Two-electron density-matrix bounds for propynal (HCCCHO), (10e, 10o)

The model geometry is planar Cs, with these bond lengths in Å: C1–C2 1.20; C2–C3 1.43; C3–O 1.19; C1–H1 1.05; C3–H2 1.12. Angles: C2–C1–H1 180°, C1–C2–C3 180°, O–C3–C2 126°, H2–C3–C2 112°. H is the Coulomb Hamiltonian of 10 electrons in the 10 natural orbitals of a ¹A′ CASSCF/cc-pVDZ solution, with 9 inner orbitals (9 a′) kept full. This finite model is defined by its integrals in double precision, and its lower bounds say nothing about the continuum.

Orbitals (Cs labels; main atomic weights):
1 (a′): σ(C–C); C2 2s 43%, C1 2p 25%, C1 2s 16%
2 (a′): σ(C–C); C2 2p 50%, C3 2p 25%
3 (a″): π(C–C); C2 2p 42%, C1 2p 31%
4 (a′): in-plane π(C1–C2); C1 2p 50%, C2 2p 49%
5 (a″): π(C3–O); O 2p 53%, C3 2p 22%
6 (a″): π*(C3–O); C3 2p 38%, O 2p 30%, C1 2p 23%
7 (a′): in-plane π*(C1–C2); C1/C2 2p 98%
8 (a″): π*(C–C); C2 2p 41%, C1 2p 29%
9 (a′): σ*(C–C); C2 2s 50%, C1 2s 17%, C3 2p 13%
10 (a′): σ*(C–C); C2 2p 41%, C1 2s 22%, C3 2s 14%

The determinant Φ with occupations |2222200000⟩ lies at −189.5510 hartree. E is H's lowest singlet eigenvalue, in millihartree (mEh) from there, and −E will be called the correlation energy. How closely does each positivity condition bound E, and what does it forbid?

Energy bounds are rounded outwards (lower ones down, upper ones up). The gaps and percentages that follow come from the printed numbers, and are rounded down where marked ≥.

⟨H⟩ is linear in the one- and two-electron density matrices (the moments), so its minimum under conditions that every state obeys is a lower bound, here certified in interval arithmetic. The minimizing moments are called the optimum. With annihilators a, occupations n = a†a and their total N, ⟨B†B⟩ ≥ 0 for any linear combination B of monomials aa (D), a†a† (Q) or a†a (G). For aaa (T1) or a†aa (T2), the three-electron terms cancel in ⟨B†B + BB†⟩ ≥ 0. The moments are spin-invariant, and obey the sum rules ⟨X(N − 10)⟩ = ⟨XS_z⟩ = 0 for X = 1 or a†a. So the 10 electrons form 15 singlet and 30 triplet pairs, as do the 10 holes. The 1,358 distinct moments fill blocks of these sizes.
operators | A′ | A″
D, Q, spin 0 | 31 | 24
D, Q, spin 1 | 21 | 24
G, spin 0 | 52 | 48
G, spin 1 | 52 | 48
T1, spin 1/2 | 166 | 164
T1, spin 3/2 | 56 | 64
T2, spin 1/2 | 504 | 496
T2, spin 3/2 | 222 | 228

H couples Φ by V = 122 mEh to a function with occupations |2222020000⟩ that lies Δ = 742 above it, so those two alone reach about Δ/2 − √(V² + Δ²/4) = −20. Full CI (9,772 ¹A′ functions) gives a state Ψ with the leading weights |2222200000⟩ 0.885, |2222020000⟩ 0.025, |2220202000⟩ 0.014, |2212110100⟩ 0.012, |2211201100⟩ 0.0066, |2211211000⟩ 0.0059 and occupations 1.983, 1.981, 1.943, 1.939, 1.913, 0.095, 0.061, 0.050, 0.024, 0.012. Ψ proves E ≤ −164.356 and is numerically exact, so a lower bound's gap to that is its own slack. Among cheaper upper bounds, CISD (183 functions) gives −149.4, CISDT (1,035 functions) gives −150.3 and CISDTQ (3,333 functions) gives −163.72.

In the ladder, Pauli caps each spin orbital at one electron. An eigenvalue is the least value of a condition's mean square over B with coefficients of norm 1, and the last column has those below −10⁻⁵ of the next two conditions, at each optimum.
conditions | E ≥ | gap | gap over −E | seconds | eigenvalues
D | −7769 | 7604.644 | 4627% | 0.7 | Q −4.0, G −20
D+Pauli | −5300 | 5135.644 | 3125% | 0.8 | Q −1.0, G −8.0
DQ | −1636 | 1471.644 | 895% | 0.7 | G −3.9, T1 −0.50
DG | −196.6 | 32.244 | 20% | 1.1 | Q −0.059, T1 −0.058
DQG | −188.3 | 23.944 | 15% | 1.2 | T1 −0.0088, T2 −0.015
DQG+T1 | −174.06 | 9.704 | 5.9% | 3.0 | T2 −0.0043
DQG+T2 | −165.505 | 1.149 | 0.70% | 31 | T1 −0.00011
DQG+T1+T2 | −165.492 | 1.136 | 0.69% | 35 | –

D alone lets orbital 2 [σ(C–C)] hold 4.73 electrons, and Pauli closes 32% of the D gap.

The D+Pauli optimum violates Q, for example on orbital 2 [σ(C–C)]. For B = a†₂↑a†₂↓, B†B = (1−n₂↑)(1−n₂↓) = 1 − n₂↑ − n₂↓ + n₂↑n₂↓ has the mean 0.005 in Ψ, but −0.983 in that optimum. In all, Q closes 71% of the D+Pauli gap. Imposing this inequality alone gives E ≥ −5207, or 2.5% of the gain from Q.

The DQ optimum violates G, for example on orbitals 4 [in-plane π(C1–C2)] and 7 [in-plane π*(C1–C2)]. For B = a†₄↑a₇↑, B†B = (1−n₄↑)n₇↑ = n₇↑ − n₄↑n₇↑ has the mean 0.028 in Ψ, but −0.668 in that optimum. In all, G closes 98% of the DQ gap. Imposing this inequality alone gives E ≥ −1628, or 0.6% of the gain from G. All of G on these 2 orbitals gives E ≥ −1623, or 0.9% of that gain.

The DG optimum violates Q, for example on orbitals 2 [σ(C–C)], 5 [π(C3–O)] and 6 [π*(C3–O)]. Take B₁ = a†₆↑a†₆↓, B₂ = a†₅↑a†₅↓ and B₃ = a†₂↑a†₂↓.
rounded mean of | Ψ | DG
B₁†B₁ = (1−n₆↑)(1−n₆↓) = 1 − n₆↑ − n₆↓ + n₆↑n₆↓ | 0.937 | 0.926
B₂†B₂ = (1−n₅↑)(1−n₅↓) = 1 − n₅↑ − n₅↓ + n₅↑n₅↓ | 0.032 | 0.038
B₃†B₃ = (1−n₂↑)(1−n₂↓) = 1 − n₂↑ − n₂↓ + n₂↑n₂↓ | 0.005 | 0.007
B₁†B₂ = a₆↓a₆↑a†₅↑a†₅↓ = a†₅↑a†₅↓a₆↓a₆↑ | −0.157 | −0.187
B₁†B₃ = a₆↓a₆↑a†₂↑a†₂↓ = a†₂↑a†₂↓a₆↓a₆↑ | −0.014 | −0.083
B₂†B₃ = a₅↓a₅↑a†₂↑a†₂↓ = a†₂↑a†₂↓a₅↓a₅↑ | 0.002 | −0.002
For B = B₁ + 3B₂ + 3B₃, the last column gives ⟨B†B⟩ = 0.926 + 9×0.038 + 9×0.007 − 6×0.187 − 6×0.083 − 18×0.002 = −0.325, against 0.280 in Ψ. In all, Q closes 26% of the DG gap. Imposing this 3×3 block alone gives E ≥ −196.3, or 3.6% of the gain from Q. All of Q on these 3 orbitals gives E ≥ −196.3, or 3.6% of that gain.

The DQG optimum violates T1, for example on orbitals 2 [σ(C–C)] and 9, 10 [σ*(C–C)]. For B = a₁₀↑a₉↑a₂↑ (braces are anticommutators), {B†, B} = n₂↑n₉↑n₁₀↑ + (1−n₂↑)(1−n₉↑)(1−n₁₀↑) = 1 − n₂↑ − n₉↑ − n₁₀↑ + n₂↑n₉↑ + n₂↑n₁₀↑ + n₉↑n₁₀↑ has the mean 0.0009 in Ψ, but −0.0019 in that optimum. In all, T1 closes 59% of the DQG gap. Imposing this inequality alone gives E ≥ −188.0, or 2.1% of the gain from T1. All of T1 on these 3 orbitals gives E ≥ −188.0, or 2.1% of that gain.

The DQG optimum violates T2, for example on orbitals 2 [σ(C–C)], 4 [in-plane π(C1–C2)], 7 [in-plane π*(C1–C2)] and 9, 10 [σ*(C–C)]. Take B₁ = a†₇↓a₁₀↑a₉↑, B₂ = a†₄↓a₉↑a₂↑ and B₃ = a†₄↓a₁₀↑a₂↑.
rounded mean of | Ψ | DQG
{B₁†, B₁} = (1−n₇↓)n₉↑n₁₀↑ + n₇↓(1−n₉↑)(1−n₁₀↑) = n₇↓ − n₇↓n₉↑ − n₇↓n₁₀↑ + n₉↑n₁₀↑ | 0.0265 | 0.0266
{B₂†, B₂} = n₂↑(1−n₄↓)n₉↑ + (1−n₂↑)n₄↓(1−n₉↑) | 0.0066 | 0.0044
{B₃†, B₃} = n₂↑(1−n₄↓)n₁₀↑ + (1−n₂↑)n₄↓(1−n₁₀↑) | 0.0048 | 0.0023
{B₁†, B₂} = −[n₉↑ + (1−n₉↑)]a†₄↓a†₁₀↑a₇↓a₂↑ = −a†₄↓a†₁₀↑a₇↓a₂↑ | −0.0042 | −0.0050
{B₁†, B₃} = [n₁₀↑ + (1−n₁₀↑)]a†₄↓a†₉↑a₇↓a₂↑ = a†₄↓a†₉↑a₇↓a₂↑ | 0.0040 | 0.0072
{B₂†, B₃} = [n₂↑(1−n₄↓) − (1−n₂↑)n₄↓]a†₉↑a₁₀↑ = (n₂↑ − n₄↓)a†₉↑a₁₀↑ | 0.0025 | 0.0036
For B = B₁ + B₂ − 2B₃, the last column gives ⟨B†B + BB†⟩ = 0.0266 + 0.0044 + 4×0.0023 − 2×0.0050 − 4×0.0072 − 4×0.0036 = −0.0130, against 0.0179 in Ψ. In all, T2 closes 95% of the DQG gap. Imposing this 3×3 block alone gains next to nothing. All of T2 on these 5 orbitals gives E ≥ −187.1, or 5.3% of the gain from T2.

The DQG+T1 optimum violates T2, for example on orbitals 3 [π(C–C)], 5 [π(C3–O)] and 8 [π*(C–C)]. Take B₁ = a†₃↓a₈↑a₅↑, B₂ = a†₃↓a₈↑a₃↑, B₃ = a†₅↓a₈↑a₃↑ and B₄ = a†₅↓a₈↑a₅↑.
rounded mean of | Ψ | DQG+T1
{B₁†, B₁} = (1−n₃↓)n₅↑n₈↑ + n₃↓(1−n₅↑)(1−n₈↑) = n₃↓ − n₃↓n₅↑ − n₃↓n₈↑ + n₅↑n₈↑ | 0.03457 | 0.03502
{B₂†, B₂} = n₃↑(1−n₃↓)n₈↑ + (1−n₃↑)n₃↓(1−n₈↑) | 0.01554 | 0.01607
{B₃†, B₃} = n₃↑(1−n₅↓)n₈↑ + (1−n₃↑)n₅↓(1−n₈↑) | 0.01406 | 0.01220
{B₄†, B₄} = n₅↑(1−n₅↓)n₈↑ + (1−n₅↑)n₅↓(1−n₈↑) | 0.00809 | 0.00586
{B₁†, B₂} = [(1−n₃↓)n₈↑ − n₃↓(1−n₈↑)]a†₅↑a₃↑ = −(n₃↓ − n₈↑)a†₅↑a₃↑ | −0.00671 | −0.00461
{B₁†, B₃} = −[n₈↑ + (1−n₈↑)]a†₅↑a†₅↓a₃↓a₃↑ = −a†₅↑a†₅↓a₃↓a₃↑ | −0.01080 | −0.01032
{B₁†, B₄} = −[n₅↑n₈↑ − (1−n₅↑)(1−n₈↑)]a†₅↓a₃↓ = (1 − n₅↑ − n₈↑)a†₅↓a₃↓ | 0.00895 | 0.00676
{B₂†, B₃} = −[n₃↑n₈↑ − (1−n₃↑)(1−n₈↑)]a†₅↓a₃↓ = (1 − n₃↑ − n₈↑)a†₅↓a₃↓ | −0.00144 | −0.00192
{B₂†, B₄} = [n₈↑ + (1−n₈↑)]a†₃↑a†₅↓a₅↑a₃↓ = a†₃↑a†₅↓a₅↑a₃↓ | −0.00737 | −0.00632
{B₃†, B₄} = [(1−n₅↓)n₈↑ − n₅↓(1−n₈↑)]a†₃↑a₅↑ = −(n₅↓ − n₈↑)a†₃↑a₅↑ | 0.00368 | 0.00407
For B = 3B₁ − 2B₂ + 5B₃ − 8B₄, the last column gives ⟨B†B + BB†⟩ = 9×0.03502 + 4×0.01607 + 25×0.01220 + 64×0.00586 + 12×0.00461 − 30×0.01032 − 48×0.00676 + 20×0.00192 − 32×0.00632 − 80×0.00407 = −0.00870, against 0.06803 in Ψ. In all, T2 closes 88% of the DQG+T1 gap. Imposing this 4×4 block alone gains next to nothing. All of T2 on these 3 orbitals gains next to nothing.

The optima's moments, here and above, are uncertified. In this selection, n with no arrow counts both spins, and S is an orbital's spin.
rounded mean of | Ψ | DQG+T1+T2 | DQG+T1 | DQG | DQ
n₁ | 1.983 | 1.983 | 1.981 | 1.976 | 1.000
n₂ | 1.981 | 1.980 | 1.977 | 1.974 | 1.000
n₃ | 1.943 | 1.942 | 1.939 | 1.934 | 1.000
n₄ | 1.939 | 1.937 | 1.930 | 1.927 | 1.000
n₅ | 1.913 | 1.911 | 1.906 | 1.900 | 1.000
n₆ | 0.095 | 0.097 | 0.107 | 0.114 | 1.000
n₇ | 0.061 | 0.063 | 0.067 | 0.071 | 1.000
n₈ | 0.050 | 0.051 | 0.052 | 0.057 | 1.000
n₉ | 0.024 | 0.024 | 0.028 | 0.030 | 1.000
n₁₀ | 0.012 | 0.012 | 0.013 | 0.016 | 1.000
a†₆↑a†₆↓a₅↓a₅↑ | −0.157 | −0.158 | −0.165 | −0.177 | 0.108
a†₇↑a†₇↓a₄↓a₄↑ | −0.124 | −0.126 | −0.128 | −0.128 | −0.003
a†₈↑a†₈↓a₃↓a₃↑ | −0.063 | −0.063 | −0.070 | −0.076 | 0.110
S₄·S₇ | −0.014 | −0.013 | −0.015 | −0.015 | 0.875
S₆·S₈ | −0.013 | −0.013 | −0.012 | −0.011 | 0.402

So −165.492 ≤ E ≤ −164.356. CISD provably holds at least 149.4/188.3 ≥ 79.3% of the correlation energy by DQG, and 149.4/165.492 ≥ 90.2% by DQG+T1+T2.